Quantum bond vibrations in a C₁₅H₉ skeleton with one four-membered ring, one five-membered ring, one six-membered ring and one seven-membered ring

In a Su–Schrieffer–Heeger model without Coulomb terms, 15 π electrons in all, each of spin ½, move on 15 carbon atoms, bonded along 1–2–3–4–5–6–7–8–9–10–11–12–13–7, 1–15–14–5, 4–9, 8–11. The one-electron matrix h has −t on each of the 18 bonds, and each t is the coordinate of its own untruncated oscillator, with the potential (t − 1)²/κ and the quantum ω. In units of an unstrained bond's hopping, κ = 0.4 and ω = 0.1. Enclose the ground energy E, counted from the free oscillators' zero-point energy.

Bounds are rounded outwards (lower ones down, upper ones up), and both terms of a bond's energy are rounded so as to lower it. The tables' gaps come from the printed numbers.

At t = 1, det(x + h) = x(x¹⁴ − 18x¹² + 124x¹⁰ − 2x⁹ − 417x⁸ + 16x⁷ + 716x⁶ − 36x⁵ − 591x⁴ + 18x³ + 196x² + 4x − 15). The occupied Hückel levels are −2.589, −2.047, −1.630, −1.476, −1.195, −0.841, −0.301, 0, the last singly, which give −20.158. A Lewis structure that doubles 1–15, 3–4, 5–14, 6–7, 8–9, 10–11, 12–13, at t = 1.4, gives E ≤ −7·2.4 = −16.8.

At any geometry the electrons' energy is at least −tr|X|, with X = h − μ, and tr|X| ≤ tr(A + XA⁻¹X)/2 for every matrix A > 0. That is quadratic in the t's, so H lies above a set of softened harmonic oscillators. For μ = 0 and a diagonal A, each atom adds −A/2. A bond gains −ct², with c the mean of 1/A on its two atoms, and its ground energy is −c/(1 − κc) + (ω/2)(√(1 − κc) − 1).
A = 2, as in McClelland's bound, gives E ≥ −15·1 − 18(0.625 + 0.0053) = −26.3454. Better, take A = 1.8 on the nine atoms with two bonds and 2.2 on the six atoms with three bonds:
five bonds of type 2–2: c = 5/9, 1 − κc = 7/9, energy −0.7143 − 0.006
eight bonds of type 2–3: c = 50/99, 1 − κc = 79/99, energy −0.633 − 0.0054
five bonds of type 3–3: c = 5/11, 1 − κc = 9/11, energy −0.5556 − 0.0048
So E ≥ −(9·1.8 + 6·2.2)/2 − 5·0.7203 − 8·0.6384 − 5·0.5604 = −26.2107.

From above, relaxing the bonds to t = 1 + κp, with p the bond order, moves the levels to −3.13, −2.51, −2.00, −1.83, −1.49, −1.06, −0.40, 0.03, at an elastic cost of 2.333. From the unrounded levels, that determinant gives E ≤ −22.481, and mixing in states with one phonon and one electron–hole pair gives E ≤ −22.529 (40 ms). The tables give upper minus lower bound relative to the upper bound's gain over Hückel, here 2.371. The choice A = |X|, with μ at the Fermi level, makes the inequality exact at one geometry, but here μ lies on the half-filled level, so |X| is singular. The first two rows are worked above, and the last bound is a separate certificate with a full matrix A.
A | E ≥ | gap
a number | −26.3454 | 161%
by number of bonds | −26.2107 | 155%
optimized (20 ms) | −22.821 | 12%

The optimized A leaves frequencies of 0.29 to 0.91 times ω. Against the determinant it loses 0.340, 34% of that in the potential's minimum and 66% in zero-point energy, while the phonon admixture gains 0.048. Uncertified:
bonds | relaxed t | mean t in the lower bound
1–2, 2–3 | 1.26 | 1.26
1–15 | 1.24 | 1.24
3–4, 4–9 | 1.23 | 1.23
4–5 | 1.16 | 1.16
5–6 | 1.27 | 1.26
5–14 | 1.21 | 1.21
6–7 | 1.21 | 1.22
7–8, 10–11 | 1.24 | 1.23
7–13, 9–10 | 1.19 | 1.19
8–9 | 1.17 | 1.17
8–11 | 1.13 | 1.14
11–12 | 1.22 | 1.22
12–13 | 1.30 | 1.29
14–15 | 1.28 | 1.28

one change | range of relaxed t | E ≥, optimized A | E ≤ | gap
ω = 0.03 | as above | −22.655 | −22.496 | 6.8%
ω = 0.3 | as above | −23.224 | −22.605 | 25%
ω = 0.5 | as above | −23.576 | −22.667 | 36%
ω = 1 | as above | −24.359 | −22.786 | 60%
κ = 0.1 | 1.04 to 1.07 | −20.862 | −20.751 | 19%
κ = 0.2 | 1.07 to 1.14 | −21.521 | −21.344 | 15%
κ = 0.3 | 1.10 to 1.22 | −22.172 | −21.936 | 13%
κ = 1.2 | 1.25 to 2.02 | −28.074 | −27.313 | 11%
κ = 1.5 | 1.24 to 2.33 | −30.090 | −29.161 | 10%